A donor in a prolate valley and a magnetic field

The masses along x, y and z are 1, 1 and 5. In effective atomic units H = ½(p_x + A_x)² + ½(p_y + A_y)² + 0.1p_z² − 1/r, with A = 0.1(−y, x, 0) for a field B = 0.2. Enclose E, the lowest level with L_z = m = −1 and odd parity under z → −z, in the 3D continuum.

Bounds are rounded outwards (lower ones down, upper ones up). Gaps and percentages come from the printed numbers.

Without the attraction the spectrum starts at E₀ = 0.1, the lowest Landau level.

Lowering every inverse mass to 0.2 and dropping the harmonic term leaves a Coulomb level with n = 3, so E ≥ −1/(2·0.2·3²) − 0.1 ≥ −0.3778. The kinetic energy contains 0.1(p_x² + p_y² + p_z²) and 0.4(p_x² + p_y²). Each can take part of the charge, as a Coulomb problem in 3 and 2 dimensions with n ≥ 3 and 3/2. Shares in the ratio 1.8 : 1.8 give E ≥ −1/7.2 − 0.1 ≥ −0.2389. From above, the trial function r² e^(−λr) with nℓ = 3d has ⟨H⟩ = (23/70)λ² − (1/3)λ − 0.1 + 0.04/λ², and λ = 0.77 gives E ≤ −0.0943.

To prove E ≥ ε, show that H − ε has no negative eigenvalue. For a share t of the kinetic energy, write H − ε = [t(p² + λ²)/2 − 1/r] + W. The bracket is diagonal in the Sturmians, which are Coulomb functions with the common exponent λ and ⟨1/r⟩ = 1. Its entries are tλn − 1, with n = radial nodes + ℓ + 1, so only the first few are negative. W is a sum of squares ‖Xψ‖². Projecting each Xψ on a few Sturmians can only lower it, and leaves a finite matrix (Bazley–Fox).

Take t = 0.2, λ = 1.35 and ε = −0.1223, so that W = 0.4|p_x − ip_y − 0.1i(x − iy)|² + 0.001(x² + y²) + 0.00005 in this sector, where |X|² means X†X. Drop the last term, which is positive. Let c₁ to c₈ be ψ's coefficients on (nℓ) = 3d, 4d, 5d, 5g, 6d, 6g, 7d, 7g. The bracket is nonnegative on all others, and on these it gives
  −0.19c₁² + 0.08c₂² + 0.35c₃² + 0.35c₄² + 0.62c₅² + 0.62c₆² + 0.89c₇² + 0.89c₈².
Projected on n ≤ 5, the term in |p_x − ip_y − 0.1i(x − iy)|² adds
  0.5835(c₁ + 0.6707c₂ − 0.2263c₃ + 0.7753c₄ − 0.2553c₅ + 0.3035c₆ + 0.02714c₇ − 0.03355c₈)²
  + 0.3405(c₂ + 0.7274c₃ − 0.2985c₄ − 0.8976c₅ + 1.112c₆ + 0.08320c₇ − 0.1028c₈)².
The term in x² + y² adds
  0.009755(c₁ − (√6/2)c₂ + (√21/7)c₃ − (5√14/28)c₄ − (√14/28)c₅ + (√35/28)c₆)²
  + 0.01463(c₂ − (3√14/7)c₃ + (5√21/63)c₄ + (3√21/14)c₅ − 0.7476c₆ − (√21/21)c₇ + 0.2697c₈)²
  + 0.006340(c₃ − (31√6/52)c₅ + (3√6/13)c₇)²
  + 0.007339(c₄ − (7√10/26)c₆ + (2√55/65)c₈)²
  + 0.001477(c₅ − (2/3)c₇)²
  + 0.004729(c₆ − (√22/11)c₈)².
The sum has the diagonal 0.403, 0.712, 0.608, 0.745, 0.962, 1.11, 0.896, 0.897. Eliminating c₈ down to c₁ gives the pivots 0.897, 0.896, 1.11, 0.820, 0.744, 0.478, 0.384, 0.026. With no negative pivots, E ≥ −0.1223.

Now every square is projected on n ≤ N + 1. The upper bound is Rayleigh–Ritz's on n ≤ N, with its own λ, and both are checked in interval arithmetic.
N | functions | λ | t | lower | upper | gap/binding | seconds, given λ
3 | 1 | 1.4 | 0.186 | −0.121 | −0.094 | 0.13 | 0.07
4 | 2 | 1.3 | 0.19 | −0.1173 | −0.098 | 0.092 | 0.09
5 | 4 | 1.4 | 0.177 | −0.10998 | −0.1070 | 0.014 | 0.1
7 | 9 | 1.4 | 0.17 | −0.10933 | −0.10897 | 0.0017 | 0.1
9 | 16 | 2 | 0.095 | −0.1092211 | −0.109189 | 1.5e-4 | 0.07
12 | 30 | 2 | 0.095 | −0.10921304 | −0.1092109 | 1.0e-5 | 0.06
16 | 56 | 2.5 | 0.062 | −0.109212513 | −0.109212489 | 1.1e-7 | 0.09
The binding energy obeys 0.209212489 ≤ E₀ − E ≤ 0.209212513, and relative gaps use its lower end. The earlier lower bounds fall short of the best upper one by 128% (heaviest mass), 62% (split charge) and 6.3% (the worked projection).

At N = 9 and ε = −0.1092211, W = 0.4525|p_x − ip_y − 0.1i(x − iy)|² + 0.000475(x² + y²) + 0.0525p_z² + 0.0002211. Without the term in |p_x − ip_y − 0.1i(x − iy)|², the bound is −0.34; without x² + y², the bound is −0.1156; without p_z², the bound is −0.142.

Keeping only the lowest angular momenta (up to max ℓ + 1 in the projections), at N = 9 and the same λ, with t searched afresh:
max ℓ | its weight in ψ at N = 16 (uncertified) | lower | upper
2 | 0.9252 | −0.127 | −0.098
4 | 0.0700 | −0.11001 | −0.1077
6 | 0.0045 | −0.109268 | −0.10906

The best Ritz function's moments (uncertified), with the first trial's in brackets, are ⟨1/r⟩ ≈ 0.279 (0.257), ⟨x² + y²⟩ ≈ 13.0 (13.5), ⟨z²⟩ ≈ 5.24 (10.1), ⟨p_x² + p_y²⟩ ≈ 0.318 (0.339) and ⟨p_z²⟩ ≈ 0.453 (0.254).

Varying B:
B | E₀ | binding at least | at most
0.06 | 0.03 | 0.14549 | 0.14550
0.14 | 0.07 | 0.18618 | 0.18619
0.2 | 0.1 | 0.20921 | 0.20922
0.28 | 0.14 | 0.23453 | 0.23454

The sector's lowest level of H + gp_z² is concave in g, and its slope is the mean ⟨p_z²⟩. So the chords between lower bounds at ±g and E ≤ −0.109212489 enclose that mean.
g | lower at g | lower at −g | mean ≥ | ≤
0.03 | −0.097143735 | −0.125004118 | 0.40 | 0.53
0.003 | −0.107870719 | −0.110590151 | 0.447 | 0.460
0.0003 | −0.109076753 | −0.109348632 | 0.4524 | 0.4539